An electron in a layer with image forces, a magnetic field and a Neumann wall: Temple and Lehmann bounds

In effective atomic units, H = −½ d²/dz² − 0.25/z + 18z² acts in the 1D continuum region 0 < z < 1, with ψ = 0 at z = 0 and ∂ψ/∂z = 0 at z = 1. The 1/z term is the attraction to an image charge. A magnetic field B = 6 lies in the plane of the walls, and the momentum along them centres its parabola at z = 0. Enclose E, the lowest level.

Bounds, including intermediate ones, are rounded outwards (lower ones down, upper ones up). Gaps and percentages come from the printed numbers.

If E < ρ ≤ E₂, the second level, then (H − E)(H − ρ) ≥ 0. That gives Temple's E ≥ ⟨H⟩ − variance/(ρ − ⟨H⟩) whenever ⟨H⟩ < ρ. A polynomial with one node whose local energy Hψ/ψ is proved to exceed 18.3 shows that E₂ does too. Rounding down, take ρ = 18.

Put z = x and write ψ = f(x). On 0 < x < 1,
  Hf = [−2x f″ − (1 − 72x³)f]/(4x).
The measure is dx, and f needs f(0) = 0 and f′(1) = 0. The first three basis functions are
  f₁ = 2x − x²,  Hf₁ = 1/2 + (1/4)x + 36x³ − 18x⁴
  f₂ = 3x² − 2x³,  Hf₂ = −3 + (21/4)x + ½x² + 54x⁴ − 36x⁵
  f₃ = 4x³ − 3x⁴,  Hf₃ = −12x + 17x² + (3/4)x³ + 72x⁵ − 54x⁶
i, j | ⟨fᵢ, fⱼ⟩ | ⟨fᵢ, Hfⱼ⟩ | ⟨Hfᵢ, Hfⱼ⟩
1, 1 | 8/15 | 3029/560 | 22525/336
1, 2 | 13/30 | 387/80 | 224173/3360
2, 2 | 13/35 | 7751/1680 | 27232/385
1, 3 | 38/105 | 1217/280 | 2419877/36960
2, 3 | 9/28 | 3607/840 | 31019/440
3, 3 | 2/7 | 152357/36960 | 5858143/80080

Alone, f₁ has ⟨H⟩ = 9087/896 ≈ 10.14 and variance 22.84. Subtracting 22.84/7.86 ≈ 2.91 gives E ≥ 7.23.
The 2×2 secular equation 3640ε² − 97784ε + 548151 = 0 has roots 7.9708 and 18.894 (rounded up), so E ≤ 7.9708. Lehmann's vector, which maximizes the Temple bound, is near
  f = 2f₁ − f₂ = 4x − 5x² + 2x³,
  Hf = 4 − (19/4)x − ½x² + 72x³ − 90x⁴ + 36x⁵,
with ⟨H⟩ = 11591/1296 ≈ 8.944 and variance 13.36. Subtracting 13.36/9.056 ≈ 1.475 gives E ≥ 7.46.
The 3×3 secular equation ε³ − 65.8959ε² + 1195.14ε − 5828.62 ≈ 0 has roots 7.9193, 18.775 and 39.202 (rounded up), so E ≤ 7.9193. Lehmann's vector is near
  f = 4f₁ + f₂ − 3f₃ = 8x − x² − 14x³ + 9x⁴,
  Hf = −1 + (169/4)x − (101/2)x² + (567/4)x³ − 18x⁴ − 252x⁵ + 162x⁶,
with ⟨H⟩ ≈ 8.5196 and variance 6.228. Subtracting 6.228/9.480 ≈ 0.6570 gives E ≥ 7.862.

More polynomials close the gap, which is given relative to Δ = E₂ − E ≈ 10.4:
functions | Ritz upper | Temple with Ritz's vector | Lehmann lower | gap/Δ | seconds
1 | 10.2 | 7.2 | 7.2 | 0.29 | 0.002
2 | 7.98 | 7.12 | 7.47 | 0.049 | 0.002
3 | 7.920 | 7.602 | 7.868 | 0.0050 | 0.003
4 | 7.8882 | 7.8791 | 7.8827 | 5.3e-4 | 0.004
6 | 7.887473 | 7.887342 | 7.887386 | 8.4e-6 | 0.007
8 | 7.8874684 | 7.8874643 | 7.8874663 | 2.0e-7 | 0.01
11 | 7.887468281320 | 7.887468281294 | 7.887468281306 | 1.3e-12 | 0.02

At ρ = 18, raising the lower bound from 7.868 to 7.887468281306 closes 37% of the 3-function gap.

The lowest level of H + gz is concave in g, with slope ⟨z⟩. Local-energy bounds put it above 7.935751 at g = 0.1, above 7.839104 at g = −0.1 and below 7.887469 at g = 0. The two chords give 0.48282 ≤ ⟨z⟩ ≤ 0.48365.